An off-centre donor in a flat parabolic wire

The confinement has ω_x = 0.5. In effective atomic units and without spin, H = ½p² + 0.125(x − 0.5)² − 1/r. Enclose E, the lowest level with even parity under y → −y, in the 2D continuum.

Bounds, including intermediate ones, are rounded outwards (lower ones down, upper ones up), and each ε up to which W ≥ 0 is proved is rounded down. Gaps and percentages come from the printed numbers.

Expanded, H = H₀ − 1/r with H₀ = ½p² + 0.125x² − 0.125x + 0.03125. Its normal modes have Ω = 0.5 along x, and motion along y is free. So its spectrum in the sector starts at E₀ = 0.25.

Dropping the harmonic terms leaves the Coulomb level n = 1/2, so E ≥ −2. Giving 0.498p² to the attraction puts its level n = 1/2 at −2/0.996. Then H₀ − 0.498p² starts at 0.25·√0.004 ≥ 0.015. Together, E ≥ −1.994. From above, the trial function e^(−λr) with n, abs(m) = 1/2, 0 has ⟨H⟩ = 0.5λ² − 2λ + 0.03125 + 0.09375/λ², and λ = 2 gives E ≤ −1.945.

To prove E ≥ ε, show that H − ε has no negative eigenvalue. For a share t of the kinetic energy, write H − ε = [t(p² + λ²)/2 − 1/r] + W. The bracket is diagonal in the Sturmians, which are Coulomb functions with the common exponent λ and ⟨1/r⟩ = 1. Its entries are tλn − 1, with n = radial nodes + |m| + ½, so only the first few are negative. If W ≥ 0, then W ≥ WP(PWP)⁻¹PW for any projector P (Aronszajn), and with P on a few Sturmians that leaves a finite matrix. For one function φ, with w = ⟨s, Wφ⟩ on each Sturmian s, the determinant changes sign, so that one negative eigenvalue is lifted, if ⟨φ, Wφ⟩ + Σw²/(tλn − 1) < 0. Sturmians left out of a table have w = 0.

Take t = 0.987, λ = 2 and ε = −1.948. Then H₀ − 0.4935p² starts at 0.25·√0.013 ≥ 0.028504. That is at least ε + tλ²/2 = 0.026, so W ≥ 0. For the single Sturmian φ with n, abs(m) = 1/2, 0,
  Wφ = [0.013/r − 0.02075 + 0.125x² − 0.125x]φ.
The table has each operator's element between s and φ at λ = 1. By scaling, w is their sum with the weights −0.02075/2 = −0.010375, 0.125/2³ = 0.015625 and −0.125/2² = −0.03125, plus 0.013 for s = φ.
s (n, abs(m)) | overlap | x² | x | w | tλn − 1 | w²/(tλn − 1)
1/2, 0 | 1/2 | 3/8 | 0 | 0.013672 | −0.013 | −0.014379
3/2, 0 | −1/2 | −9/8 | 0 | −0.012391 | 1.961 | 7.83e-5
3/2, 1 | 0 | 0 | 3/4 | −0.023438 | 1.961 | 2.8013e-4
5/2, 0 | 0 | 9/8 | 0 | 0.017578 | 3.935 | 7.85e-5
5/2, 1 | 0 | 0 | −√3/4 | 0.013532 | 3.935 | 4.65e-5
5/2, 2 | 0 | 5√3/8 | 0 | 0.016915 | 3.935 | 7.27e-5
7/2, 0 | 0 | −3/8 | 0 | −0.0058594 | 5.909 | 5.81e-6
7/2, 2 | 0 | −√15/8 | 0 | −0.0075644 | 5.909 | 9.68e-6
The last column and ⟨φ, Wφ⟩ = 0.013672 add up to −1.4e-4 < 0. That lifts the bracket's only negative entry, so E ≥ −1.948.

Now P takes all Sturmians with n ≤ N. The upper bound is Rayleigh–Ritz's in the same shells, with its own λ, and both are checked in interval arithmetic.
N | functions | λ | t | lower | upper | gap/binding | seconds, given λ
1/2 | 1 | 2.1 | 0.916 | −1.94740 | −1.9453 | 9.6e-4 | 0.02
3/2 | 3 | 2 | 0.987 | −1.947273 | −1.94693 | 1.6e-4 | 0.02
5/2 | 6 | 2 | 0.987 | −1.9472171 | −1.947189 | 1.3e-5 | 0.02
9/2 | 15 | 2 | 0.98 | −1.94721523 | −1.94721501 | 1.0e-7 | 0.02
The binding energy obeys 2.19721501 ≤ E₀ − E ≤ 2.19721523, and relative gaps use its lower end. The earlier lower bounds fall short of the best upper one by 2.4% (free atom), 2.1% (shared kinetic energy) and 0.036% (one-function projection). For a host like InP (mass 0.08, permittivity 12.5) the energy unit is 13.9 meV, so this level lies about 30.5 meV below E₀.

Perturbation theory from −2 adds 7/128 at first order, and −6.065e-4 (|m| = 0), −0.001282 (|m| = 1) and −3.242e-4 (|m| = 2) at second order. Its total, −1.947525, is below the best lower bound by 0.014% of the binding energy.

At N = 5/2 and λ = 2, a small t leaves more Sturmians with tλn < 1, and a large t makes W ≥ 0 fail sooner:
t | 1/(tλ) | W ≥ 0 is proved up to ε = | lower
0.1 | 5.00 | 0.037 | none found
0.2 | 2.50 | −0.177 | −1.94767
0.5 | 1.00 | −0.824 | −1.947265
0.987 | 0.507 | −1.946 | −1.9472171
0.993 | 0.504 | −1.9651 | −1.9651

The best Ritz function's moments (uncertified), with the first trial's in brackets, are ⟨1/r⟩ ≈ 4.04 (4.00), ⟨x²⟩ ≈ 0.177 (0.188), ⟨y²⟩ ≈ 0.184 (0.188) and ⟨x⟩ ≈ 0.0176 (0). The weights of abs(m) = 0, 1 and 2 are 0.99945, 4.7e-4 and 7.7e-5.

Other levels, bounded the same way:
sector | level | lower | upper | level − E ≥ | ≤
odd in y | 1 | −0.0618 | −0.0617 | 1.8854 | 1.8856

Varying a factor on the confining frequencies:
factor | E₀ | binding at least | at most
0.3 | 0.075 | 2.0700 | 2.0701
0.7 | 0.175 | 2.1486 | 2.1487
1 | 0.25 | 2.1972 | 2.1973
1.4 | 0.35 | 2.2492 | 2.2494